The third S level of three bosons on a centre of charge 18, by projecting the repulsion

Three identical spinless bosons of unit mass and charge −1 move around a fixed charge Z = 18. In the continuum and in atomic units, H = Σᵢ(pᵢ²/2 − 18/rᵢ) + Σᵢ<ⱼ 1/rᵢⱼ. The sector S has L = 0 and even parity, with multiplets at E₁ ≤ E₂ ≤ …. Enclose E₃.

Bounds and ranges are rounded outwards (lower ends down, upper ends up), with the blocks' levels rounded down. The shares kept and each step's gap come from the printed numbers.

Without repulsion the orbitals lie at −162/n², and S begins with 1s³ at −486; 1s²2s at −364.5; 1s²3s at −342; 1s²4s at −334.125. So E₃ ≥ −342. As Z → ∞ the third level becomes 1s²3s. The hydrogenic Slater integrals of 1s²3s, in units of Z, are F⁰ = 5/8 for 1s²; F⁰ = 815/8192, G⁰ = 189/32768 for 1s3s.

For a projector P on pair functions, Cauchy–Schwarz gives 1/r₁₂ ≥ P(P r₁₂ P)⁻¹P (Bazley). With a single function this replaces ⟨1/r₁₂⟩ by 1/⟨r₁₂⟩. At Z = 18 the three pairs of 1s²3s S are:
pair | number | ⟨1/r₁₂⟩ | ⟨r₁₂⟩ | share kept
1s² S | 1 | F⁰ = 11.25 | 0.1215 | 73%
1s3s S | 2 | F⁰ + G⁰ = 1.895 | 0.7551 | 70%
Summed over pairs, that keeps 10.9 of a repulsion of 15.0.

Let P cover all pairs from 1s–3s, so that a boson outside this set feels no repulsion. Lower all omitted orbitals of each l to the first of them, written for instance ≥4s (Fox). This comparison Hamiltonian splits into blocks. The inner block, with all three in the set, has ten states, starting at −460.400, −349.652 and −330.633. The others have infinitely degenerate levels. Here are the lowest few, one for each symmetry of the core, which is named by its largest component:
1s² S + ≥4s: −315.457 − 162/16 ≥ −325.582
1s + ≥2p, ≥2p: −162.000 − 162/4 − 162/4 ≥ −243.000
No such block undercuts −330.633, so E₃ ≥ −330.633.

Next we add hydrogenic shells or compact orbitals r^(l+j) exp(−36r), j = 0, 1, …, whose one-boson levels are also replaced by lower bounds. Compact (1,1) means one s and one p in all. At each step E₃ lies above the lesser of the two block columns, and below full CI in the same orbitals, all verified in interval arithmetic. Gaps are relative to 14.701, the best CI energy's rise above −342, and times leave out the integrals and the other moves.
step | added | states | inner block's third level | lowest other block | CI | gap | seconds | other moves tried, and their gaps
1 | 1s–3s | 10 | −330.633 | S + ≥4s at −325.582 | −326.677 | 27% | 0.04 | –
2 | compact (1,1) | 24 | −328.703 | S + ≥4s at −323.771 | −326.769 | 13% | 0.02 | 4s: 24%
3 | compact (2,2,1) | 59 | −328.200 | S + ≥4s at −323.409 | −326.890 | 8.9% | 0.02 | 4s: 10%
4 | 4s | 84 | −328.040 | S + ≥5s at −319.763 | −327.139 | 6.1% | 0.02 | compact (3,3,2,1): 6.7%; 2p: 8.9%
5 | compact (3,3,2,1) | 178 | −327.810 | S + ≥5s at −319.653 | −327.190 | 4.2% | 0.05 | 5s: 5.5%; 2p: 6.1%
6 | compact (5,4,3,2) | 409 | −327.632 | S + ≥5s at −319.596 | −327.249 | 2.6% | 0.09 | 5s: 3.7%; 2p: 4.2%
7 | compact (7,6,5,4,3) | 1355 | −327.514 | S + ≥5s at −319.532 | −327.281 | 1.6% | 0.2 | 5s: 2.3%; 2p: 2.6%
8 | 5s | 1485 | −327.502 | S + ≥6s at −317.552 | −327.294 | 1.4% | 0.2 | 2p: 1.5%
9 | 6s | 1628 | −327.497 | S + ≥7s at −316.359 | −327.299 | 1.3% | 0.2 | 2p: 1.4%
Thus −327.497 ≤ E₃ ≤ −327.299, from step 9.

These diagnostics are uncertified, and use unrounded values. The last CI state's repulsion of 14.4 comes mainly from the pair symmetries below. The fourth column is the share that the projection misses in each step's own CI state. The last is how far the third inner level, whichever state that then is, falls if this symmetry's repulsion is dropped.
symmetry | pairs | repulsion | missed at steps 1–9 | fall
S | 3.00 | 14.4 | 26%, 8.4%, 4.5%, 3.6%, 2.4%, 1.8%, 1.2%, 1.2%, 1.2% | 14.5
In all 0.17 is missed, 99.997% of it in S pairs, against a last gap of 0.198. Traces aside, the CI state (in brackets, the inner block's) has 3.000 (3.000) s bosons, and in unscreened orbitals it includes 95.1% (95.1%) 1s²3s, 3.0% (2.7%) 1s²4s, 0.91% (0.87%) 1s²2s and 0.39% (0.35%) 1s²5s.

The S continuum starts at the lowest S level of two bosons, which a separate calculation puts in [−312.91, −312.90]. So E₃ is bound by 14.38 to 14.60. Step 9's other eigenvalues put E₁ in [−453.471, −453.052] and E₂ in [−345.703, −345.496]. With the inner block's next level in place of its third, the lower bound on E₄ first clears −327.299 at step 1, with −325.582, and reaches −321.175 at step 9, which proves E₄ − E₃ ≥ 6.124.

Beyond first order, Δ = E₃ + (19/18)Z² − 0.83551Z lies in [−0.537, −0.338]. Projection and CI at other charges give:
Z = 6 (1s–6s + 25 compact): E₃ in [−33.387, −33.336], Δ in [−0.401, −0.349]
Z = 10 (1s–7s + 25 compact): E₃ in [−97.646, −97.544], Δ in [−0.446, −0.343]